Stark shift of 2-hydroxyoxazole at 40 kV/cm

Treat 2-hydroxyoxazole (SMILES Oc1ncco1), with the dihedral O–C–O–H near 180°, as a rigid rotor with principal axes a, b and c, ignoring nuclear spin and any torsion or inversion (whose tunnelling can average away a component of a real dipole). Its calculated dipole (B3LYP/def2-SVPD) is 0.48 D along the a axis and 0.12 D along the b axis. With no angular momentum about the field, a state is a function of the field's direction n = (x, y, z) in the frame (a, b, c). In GHz, with its rounded rotational constants, a coupling of 0.5034 per D·kV/cm and L = −i n×∇ on the unit sphere,

H = 9.53 L_x² + 3.98 L_y² + 2.81 L_z² − 9.67x − 2.42y.

Bound its lowest eigenvalue E, and how well 40 kV/cm orients the dipole. All claims are about this model, not about experiment.

Bounds, including derived ones and any figure marked "at least", are rounded outwards (lower ones down, upper ones up), and the field term's minimum is rounded down. Gaps and percentages come from the printed bounds.

The field term alone gives E ≥ −9.96822. To use the kinetic energy, take Barta's bound E ≥ min Hψ/ψ with ψ = exp(k·n). The linear part of this local energy is (6.79k_x − 9.67)x + (12.34k_y − 2.42)y, when k_z = 0, and the rest is −9.53(n×k)_x² − 3.98(n×k)_y² − 2.81(n×k)_z². Cancelling the linear part, with k ≈ (1.42, 0.196, 0), proves E ≥ −8.44. The better choice k = (0.86, 0.14, 0) has

Hψ/ψ ≈ −3.8306x − 0.6924y − 0.0551x² + 0.6766xy − 2.0783y² − 3.1304z².

Add 3.131(x² + y² + z² − 1), which is zero, and complete the squares:

3.076(x + 0.11y − 0.6227)² + 1.016(y − 0.1335)² + 0.000604z² − 4.3417.

Done in exact fractions, this gives E ≥ −4.342.

From above, k = (1.07, 0.17, 0) has |⟨n⟩| = coth 2|k| − 1/(2|k|) = 0.565086, with |k| = 1.08342, and energy (0.565086/1.08342)(3.395·1.07² + 6.17·0.17² − 9.67·1.07 − 2.42·0.17). Hence E ≤ −3.490.

For a convergent ladder, keep the spherical harmonics up to J, and within the rest replace the field term by its minimum, about −9.96822. That lowers H and leaves only shell J + 1 coupled; higher shells lie above 2.81(J + 2)(J + 3) − 9.96822. At J = 0 the coupled levels solve E = −9.67²/[3(−3.178 − E)] − 2.42²/[3(2.372 − E)], the rest of shell 1 lies at 3.542, and the bound is the least of all these.

J | lower | Ritz (upper) | gap/|E| | time
0 | −7.5 | 0 | 213% | 6 ms
1 | −3.73 | −3.23 | 14% | 6 ms
2 | −3.5234 | −3.5141 | 0.26% | 8 ms
3 | −3.521327 | −3.521258 | 0.0020% | 7 ms
4 | −3.5213171 | −3.5213168 | 8.5×10⁻⁶% | 8 ms

So the exponentials miss E by 23% from below and 0.89% from above, and the ladder passes them at J = 1 and J = 2. Second-order perturbation theory, −(9.67²/6.79 + 2.42²/12.34)/3 = −4.75, is too low by at least 1.2. Harmonic libration about the field, with quanta 7.485 and 9.267, gives half their sum less 9.96822, or −1.592, too high by at least 1.9. Taken alone, the dipole along a gives [−3.4150, −3.4149] and the dipole along b gives [−0.15682, −0.15681]; their sum is too low by at least 0.050.

E is concave in the field, and its slope against the relative field is −√(9.67² + 2.42²)⟨cos⟩, for the angle between dipole and field. At 39.6 and 40.4 kV/cm it is at least −3.4648 and −3.57807, against at most −3.52131 midway. So (−3.4648 + 3.52131)/0.01 ≤ √(9.67² + 2.42²)⟨cos⟩ ≤ (−3.52131 + 3.57807)/0.01, and for 2-hydroxyoxazole ⟨cos⟩ lies in [0.5669, 0.5695]. The last Ritz state has ⟨n⟩ = (0.564, 0.088, 0), uncertified, for a dipole along (0.97, 0.243, 0). The next eigenvalue of this H, 6.79 above E without a field, lies in [8.088171, 8.088179] by the last row's matrices, which is 11.6094 to 11.6095 above it.

Gaps and ratios use the printed bounds unless stated. Intermediate decimals and uncertified values are each rounded from full precision, but the libration estimate uses the printed ones. The comparisons with E use the table's best bounds, which are tighter than the worked exponentials'.